Bounds on the charge gap of 1,4-dihydro-1,4-azaborine in the Pariser–Parr–Pople model

The molecule is C₄H₆BN, with the SMILES B1C=CNC=C1. Its six heavy atoms, numbered in that order, have one π orbital each, and the six bonds are 1–2–3–4–5–6 and 1–6. The Hamiltonian is H = −t Σ hᵢⱼ + Σ εᵢnᵢ + U Σ nᵢ↑nᵢ↓ + Σ Vᵢⱼ(nᵢ − zᵢ)(nⱼ − zⱼ), where hᵢⱼ = Σσ (c†ᵢσ cⱼσ + h.c.) hops along a bond. Here t = 2.4 eV and U = 11.13 eV. The site energy εᵢ is 9 eV on boron 1, −10 eV on nitrogen 4, and 0 elsewhere. The core charge zᵢ is 0 on atom 1, 2 on atom 4, and 1 elsewhere. The geometry is idealized as flat, with bonds of 1.4 Å and regular rings. The last sum has each pair of atoms once. At r Å apart, Vᵢⱼ is the Mataga–Nishimoto form U/(1 + Ur/14.4) rounded to 0.01 eV, which at the shortest distances gives 5.35 eV at 1.40 Å, 3.87 eV at 2.425 Å and 3.52 eV at 2.80 Å.

E(N) is the lowest energy of this finite lattice model with N π electrons and any spin. We bound Δ = E(7) + E(5) − 2E(6), the model's ionization energy less its electron affinity.

Bounds are rounded outwards (lower ones down, upper ones up). Differences and percentages come from the printed numbers.

The Hückel levels are −11.0925, −2.4532, −2.4000, 2.3459, 2.4000 and 10.1998 eV, so six free electrons close a shell below a gap of 4.7459 eV. Atom by atom, the frontier orbitals are (0, 0.50, 0.50, 0, −0.50, −0.50) at −2.4000 eV and (0.24, 0.34, −0.58, 0.22, −0.58, 0.34) at 2.3459 eV. The interaction alone is least for occupations such as 111011, 111111 and 211111, with 5, 6 and 7 electrons.

energy | N = 5 | N = 6 | N = 7 | second difference
free electrons | −29.4914 | −31.8914 | −29.5455 | 4.7459
least interaction energy | −7.04 | −3.52 | 4.09 | 4.09
best determinant found (upper bounds) | −19.495 | −18.100 | −8.863 | 7.842
Lanczos vector (upper bounds) | −20.363 | −19.265 | −9.752 | 8.415

The Lanczos vectors have spins 1/2, 0 and 1/2. To prove Δ > 0, lower bounds on E(5) and E(7) must add up to more than 2×(−19.265) = −38.530 eV. For each N we minimize ⟨H⟩ over moments for which ⟨A†B⟩ is a positive semidefinite matrix and ⟨A†(Σnᵢ − N)⟩ = 0, averaging over the symmetry (2↔6, 3↔5), and verify the dual solution in interval arithmetic. For N = 5 and 7 every multiplet has a member with total Sᶻ = ½, so that is fixed too. Rung 0 draws A and B from 1, cᵢσ, nᵢ, nᵢ↑nᵢ↓, cᵢ↑cᵢ↓ and the spins Sᵢ, and each later rung adds a family, all together with adjoints, spin-rotated images and i ↔ j.

rung | added | most moments | seconds | E(5) ≥ | E(6) ≥ | E(7) ≥ | Δ ≥ | Δ ≤
0 | – | 123 | 0.4 | −25.098 | −24.731 | −14.729 | −1.297 | 19.347
1 | nᵢ↓cᵢ↑ on the 6 atoms | 173 | 0.4 | −22.293 | −21.043 | −11.547 | 4.690 | 11.971
2 | c†c and cc on all 15 pairs (the D, Q and G conditions) | 623 | 5.6 | −20.467 | −19.409 | −9.847 | 8.216 | 8.703
3 | Sᶻᵢcⱼ↑ + S⁻ᵢcⱼ↓ on the 6 bonds | 729 | 6.5 | −20.464 | −19.408 | −9.842 | 8.224 | 8.701
4 | nᵢcⱼ↑ on the 6 bonds | 925 | 8.1 | −20.458 | −19.397 | −9.836 | 8.236 | 8.679
5 | c†ⱼ↓cᵢ↑cᵢ↓ on the 6 bonds | 1187 | 12 | −20.442 | −19.366 | −9.821 | 8.267 | 8.617
6 | Sᶻᵢcₖ↑ + S⁻ᵢcₖ↓ on the 6 pairs i, k two bonds apart | 1513 | 22 | −20.431 | −19.337 | −9.809 | 8.290 | 8.559

Rung 1 is the first to prove Δ > 0. By the last, six electrons are favoured over both 5 and 7 for every chemical potential between −19.265 + 20.431 = 1.166 and −9.809 + 19.265 = 9.456 eV. From rung 2 on, the interaction provably widens the free gap of 4.7459 eV. Rung 2 shows that the determinants' 7.842 eV is too low. The last brackets on the three energies are 0.068, 0.072 and 0.057 eV wide, which makes that on Δ 0.269 eV wide, or 3.2% of the trial states' |Δ|.

Rung 6 gives these bounds when it is told less about the sector.

rung 6 with | E(5) ≥ | E(6) ≥ | E(7) ≥ | Δ ≥ | Δ ≤
no condition on Sᶻ | −20.508 | −19.337 | −9.875 | 8.147 | 8.559
only ⟨Σnᵢ⟩ = N | −20.509 | −19.337 | −9.876 | 8.145 | 8.559

These are some of the last rung's uncertified moments, with the symmetry-averaged trial states' in brackets.

moment | N = 5 | N = 6 | N = 7
⟨n₁⟩ | 0.259 (0.245) | 0.490 (0.483) | 0.779 (0.779)
⟨n₂⟩ | 0.803 (0.805) | 0.976 (0.977) | 1.046 (1.044)
⟨n₃⟩ | 0.918 (0.923) | 0.995 (0.994) | 1.169 (1.167)
⟨n₄⟩ | 1.300 (1.299) | 1.567 (1.575) | 1.791 (1.798)
Σ⟨nᵢ↑nᵢ↓⟩ | 0.719 (0.737) | 1.272 (1.294) | 1.689 (1.703)